Overlapping pair projectors on a graph of eight sites and nine bonds

Each site has d states, and Pᵢⱼ projects two sites on the pair state (i,j) = Σₖ|kk⟩/√d. Enclose the lowest eigenvalue E₀ of
  (a) H = −2P₁₂ − 2P₂₃ − 4P₂₄ − 4P₃₅ − 2P₄₅ − 4P₄₆ − 3P₅₇ − 3P₆₇ − 3P₆₈, with d = 3
  (b) H = −3P₁₂ − 4P₂₃ − P₂₄ − 4P₃₅ − 4P₄₅ − P₄₆ − 4P₅₇ − 4P₆₇ − 3P₆₈, with d = 4
  (c) H = −3P₁₂ − 4P₂₃ − 3P₂₄ − 3P₃₅ − 3P₄₅ − 2P₄₆ − 4P₅₇ − 3P₆₇ − 4P₆₈, with d = 3

Bounds, including intermediate ones, are rounded outwards (lower ones down, upper ones up). Percentages come from the rounded numbers as printed.

(a) Giving each term its own lowest eigenvalue, E₀ ≥ −27. Two projectors that share a site obey PP′P = P/d², so their ranges overlap by 1/d. Divide each bond's coupling into weights w for its two ends. Around one site, Σ wP is then at most the top eigenvalue of the Gram matrix with diagonal w and other entries √(ww′)/d. That matrix is diagonal plus rank one, so a number λ, no less than any w, is at least that eigenvalue if Σ w/(dλ − (d − 1)w) ≤ 1. Split −H into the left sides of
  2P₁₂ + 2P₂₃ + 3P₂₄ ≤ 4, as 2/8 + 2/8 + 3/6 = 1
  P₂₄ + (1/2)P₄₅ + P₄₆ ≤ 1.46, as 1/2.38 + 0.5/3.38 + 1/2.38 ≤ 0.9883
  4P₃₅ + (3/2)P₄₅ + 3P₅₇ ≤ 5.08, as 4/7.24 + 1.5/12.24 + 3/9.24 ≤ 0.9998
  3P₄₆ + 3P₆₇ + 3P₆₈ ≤ 5, as 3/9 + 3/9 + 3/9 = 1
So E₀ ≥ −15.54.

For an upper bound, take 2a + 2b + c with a = (1,7)(2,4)(3,5)(6,8), b = (1,8)(2,4)(3,5)(6,7), c = (1,8)(2,3)(4,6)(5,7). Two such products, drawn together, form loops, and overlap by d^(loops − pairs). Pᵢⱼ multiplies that by 1 if i and j are an odd number of steps apart on a loop, by 1/d if an even number, and by 1/d² if on different loops. So
  ⟨a|H|a⟩ = −(11 + 16/9) = −115/9
  ⟨a|b⟩ = 1/3, ⟨a|H|b⟩ = −(1/3)(14 + 13/9) = −139/27
  ⟨a|c⟩ = 1/27, ⟨a|H|c⟩ = −(1/27)(25 + 2/3) = −77/81
  ⟨b|H|b⟩ = −(11 + 16/9) = −115/9
  ⟨b|c⟩ = 1/9, ⟨b|H|c⟩ = −(1/9)(22 + 5/9) = −203/81
  ⟨c|H|c⟩ = −(9 + 18/9) = −11
and ⟨H⟩ = [4·(−115/9) + 8·(−139/27) + 4·(−77/81) + 4·(−115/9) + 4·(−203/81) − 11]/[4 + 8·(1/3) + 4·(1/27) + 4 + 4·(1/9) + 1] ≤ −13.7230.

Hence −15.54 ≤ E₀ ≤ −13.7230, a gap of 17% of the trial energy's depth below the spectrum's mean (at −3). Numerically (uncertified) E₀ ≈ −14.8311, so the upper bound has 61% of the slack.

(b) Term by term, E₀ ≥ −28. Split −H into the left sides of
  3P₁₂ + (7/2)P₂₃ + P₂₄ ≤ 4.23, as 3/7.92 + 3.5/6.42 + 1/13.92 ≤ 0.9958
  (1/2)P₂₃ + (1/2)P₃₅ ≤ 0.625, as 0.5/1 + 0.5/1 = 1
  (7/2)P₃₅ + 4P₄₅ + (7/2)P₅₇ ≤ 5.53, as 3.5/11.62 + 4/10.12 + 3.5/11.62 ≤ 0.9977
  P₄₆ + (7/2)P₆₇ + 3P₆₈ ≤ 4.23, as 1/13.92 + 3.5/6.42 + 3/7.92 ≤ 0.9958
  (1/2)P₅₇ + (1/2)P₆₇ ≤ 0.625, as 0.5/1 + 0.5/1 = 1
So E₀ ≥ −15.24.

For an upper bound, take 3a + b + c with a = (1,8)(2,3)(4,5)(6,7), b = (1,8)(2,3)(4,6)(5,7), c = (1,8)(2,4)(3,5)(6,7). So
  ⟨a|H|a⟩ = −(12 + 16/16) = −13
  ⟨a|b⟩ = 1/4, ⟨a|H|b⟩ = −(1/4)(17 + 11/16) = −283/64
  ⟨a|c⟩ = 1/4, ⟨a|H|c⟩ = −(1/4)(17 + 11/16) = −283/64
  ⟨b|H|b⟩ = −(9 + 19/16) = −163/16
  ⟨b|c⟩ = 1/16, ⟨b|H|c⟩ = −(1/16)(22 + 6/16) = −179/128
  ⟨c|H|c⟩ = −(9 + 19/16) = −163/16
and ⟨H⟩ = [9·(−13) + 6·(−283/64) + 6·(−283/64) − 163/16 + 2·(−179/128) − 163/16]/[9 + 6·(1/4) + 6·(1/4) + 1 + 2·(1/16) + 1] ≤ −13.6803.

Hence −15.24 ≤ E₀ ≤ −13.6803, a gap of 13% of the trial energy's depth below the spectrum's mean (at −7/4).

(c) Term by term, E₀ ≥ −29. Split −H into the left sides of
  3P₁₂ + 4P₂₃ + 3P₂₄ ≤ 5.64, as 3/10.92 + 4/8.92 + 3/10.92 ≤ 0.9979
  3P₃₅ + 3P₄₅ + 4P₅₇ ≤ 5.64, as 3/10.92 + 3/10.92 + 4/8.92 ≤ 0.9979
  2P₄₆ + 3P₆₇ + 4P₆₈ ≤ 5.24, as 2/11.72 + 3/9.72 + 4/7.72 ≤ 0.9975
So E₀ ≥ −16.52.

For an upper bound, take 2a + b + c with a = (1,4)(2,3)(5,7)(6,8), b = (1,2)(3,4)(5,7)(6,8), c = (1,3)(2,4)(5,7)(6,8). So
  ⟨a|H|a⟩ = −(12 + 17/9) = −125/9
  ⟨a|b⟩ = 1/3, ⟨a|H|b⟩ = −(1/3)(15 + 3/3 + 11/9) = −155/27
  ⟨a|c⟩ = 1/3, ⟨a|H|c⟩ = −(1/3)(15 + 3/3 + 11/9) = −155/27
  ⟨b|H|b⟩ = −(11 + 18/9) = −13
  ⟨b|c⟩ = 1/3, ⟨b|H|c⟩ = −(1/3)(14 + 4/3 + 11/9) = −149/27
  ⟨c|H|c⟩ = −(11 + 18/9) = −13
and ⟨H⟩ = [4·(−125/9) + 4·(−155/27) + 4·(−155/27) − 13 + 2·(−149/27) − 13]/[4 + 4·(1/3) + 4·(1/3) + 1 + 2·(1/3) + 1] = −935/63 ≤ −14.8412.

Hence −16.52 ≤ E₀ ≤ −14.8412, a gap of 14% of the trial energy's depth below the spectrum's mean (at −29/9). Numerically E₀ ≈ −16.1179, so the upper bound has 76% of the slack.